Is there a bond in the 1sσg state of an electron and the charges 0.8 and 0.8?

An electron in ℝ³ has H = −½Δ − 0.8/r_A − 0.8/r_B in atomic units, with A and B fixed R apart. In ξ = (r_A+r_B)/R and η = (r_B−r_A)/R, the level that becomes 1s in the united atom, 1sσg, has axial angular momentum m = 0, no node in ξ and no node in η. With its energy E(R), does W = E + 0.64/R have a well, or dip under its limit at infinite R?

Bounds are rounded outwards (lower ones down, upper ones up), with the well's depth and R²E rounded down, and distances after "good to" up. The percentage comes from the printed numbers.

At large R, 1sσg becomes the symmetric pair of n = 1 parabolic states with n₁ = 0, n₂ = 0, at −8/25. There W ≈ −8/25 − 4/(25R) (uncertified), which attracts at long range through the charges 0.8 and −0.2 of the fragments.

With E = −2p²/R², 2r_Ar_B(H−E) is the sum of X = −∂(ξ²−1)∂ + p²(ξ²−1) − 1.6Rξ on ξ > 1 and Y = −∂(1−η²)∂ + p²(1−η²) on |η| < 1. X's lowest eigenvalue α and Y's lowest β grow with p and cancel at the level, so 1sσg lies above a trial energy exactly when α + β > 0 there. On Laguerre and Legendre series, X and Y are diagonal plus a sum of squares. Dropping the squares beyond a cut gives exact floors under α and β, and zeroing the coefficients beyond it gives ceilings.
An uncertified scan of the curve suggests three distances, and their energies the trial value W = −0.455, where p² = 0.32R + 0.2275R²:
R = 1.5, p² ≈ 0.99188: α ≥ −0.621 and β ≥ 0.646, so α + β ≥ 0.025.
R = 2, p² ≈ 1.5500: α ≤ −1.008 and β ≤ 0.997, so α + β ≤ −0.011.
R = 2.5, p² ≈ 2.2219: α ≥ −1.38 and β ≥ 1.40, so α + β ≥ 0.02.
So W is under −0.455 at 2 but above it at 1.5 and 2.5, and has a minimum between. Shorter cuts at N Laguerre and L Legendre terms of the right parity show how many that takes:
N | L | W(1.5) ≥ | W(2) ≤ | W(2.5) ≥ | well? | time
2 | 2 | −0.4459 | −0.4581 | −0.4522 | yes | 6 ms
2 | 3 | −0.4455 | −0.4581 | −0.4499 | yes | 6 ms

Closer triples narrow it. W(2) is at least 2.9×10⁻⁵ under W(1.9) and 0.00073 under W(2.1). W(1.96) is at least 4.2×10⁻⁶ under W(1.94) and 2.9×10⁻⁵ under W(1.98). W(1.952) is at least 2.4×10⁻⁷ under W(1.95) and 1.0×10⁻⁷ under W(1.954). So a minimum lies within 0.002 of 1.952, where W ≤ −0.4582.

Here are more enclosures along 1sσg. The kinetic energy T, and W's slope, which the virial theorem gives as −(W+T)/R from unrounded values, are uncertified.
R | E | W + 8/25 | T | slope
1.2 | [−0.942, −0.941] | [−0.089, −0.087] | 0.639 | −0.19
1.6 | [−0.852, −0.851] | [−0.132, −0.131] | 0.527 | −0.048
2 | [−0.779, −0.778] | [−0.139, −0.138] | 0.451 | 0.004
2.4 | [−0.719, −0.718] | [−0.133, −0.131] | 0.396 | 0.023
3.1 | [−0.639, −0.638] | [−0.113, −0.111] | 0.336 | 0.031
4.9 | [−0.515, −0.514] | [−0.065, −0.063] | 0.281 | 0.021
6 | [−0.472, −0.471] | [−0.046, −0.044] | 0.281 | 0.014

To cover the gaps between these points, note that the product RE falls as R grows, with slope −T. So a floor under E at R keeps W ≥ −0.58 inwards as far as (RE + 0.64)/(−0.58):
E(6) ≥ −0.472 gives RW ≥ −2.192, good to 3.8.
E(3.8) ≥ −0.58 gives RW ≥ −1.564, good to 2.7.
E(2.7) ≥ −0.682 gives RW ≥ −1.2014, good to 2.08.
E(2.08) ≥ −0.766 gives RW ≥ −0.95328, good to 1.65.
E(1.65) ≥ −0.842 gives RW ≥ −0.7493, good to 1.3.
E(1.3) ≥ −0.918 gives RW ≥ −0.5534, good to 0.96.
E(0.96) ≥ −1.01 gives RW ≥ −0.3296, good to 0.57.
E(0.57) ≥ −1.13 gives RW ≥ −0.0041, good to 0.01.
E(0.2) ≥ −1.25 gives RW ≥ 0.39, good to 0.
That is 9 steps. W ≥ −0.48 takes 23 steps (0.1 s). W ≥ −0.462 takes 58 steps (0.2 s).

As the lowest level of its symmetry, 1sσg also has a concave R²E, since in lengths scaled by R it is the minimum of expectation values that are linear in R. So its chords are floors. W ≥ −0.48 takes 6 chords, among them (coefficients rounded)
0.5 to 1: R²E from −0.2882 to −0.995, so W ≥ 0.4186/R² − 0.7736/R ≥ −0.355
1 to 1.5: R²E from −0.995 to −1.962, so W ≥ 0.939/R² − 1.294/R ≥ −0.446
1.5 to 2: R²E from −1.962 to −3.12, so W ≥ 1.512/R² − 1.676/R ≥ −0.465
2 to 3: R²E from −3.12 to −5.84, so W ≥ 2.32/R² − 2.08/R ≥ −0.467
3 to 6: R²E from −5.84 to −16.97, so W ≥ 5.29/R² − 3.07/R ≥ −0.446
The closer floor −0.4586 takes 11 chords.

So the least W for R ≤ 6 is in [−0.4586, −0.4582], a gap of 0.29% of the depth 0.138 that comes next. 1sσg is bound by at least 0.138 hartree (3.7 eV) against −8/25. Multiplying both charges by t, at R/t, multiplies E by t² and the repulsion by t³, so it stays bound for t < 1 + 0.138×1.952/0.64, which is at least 1.42.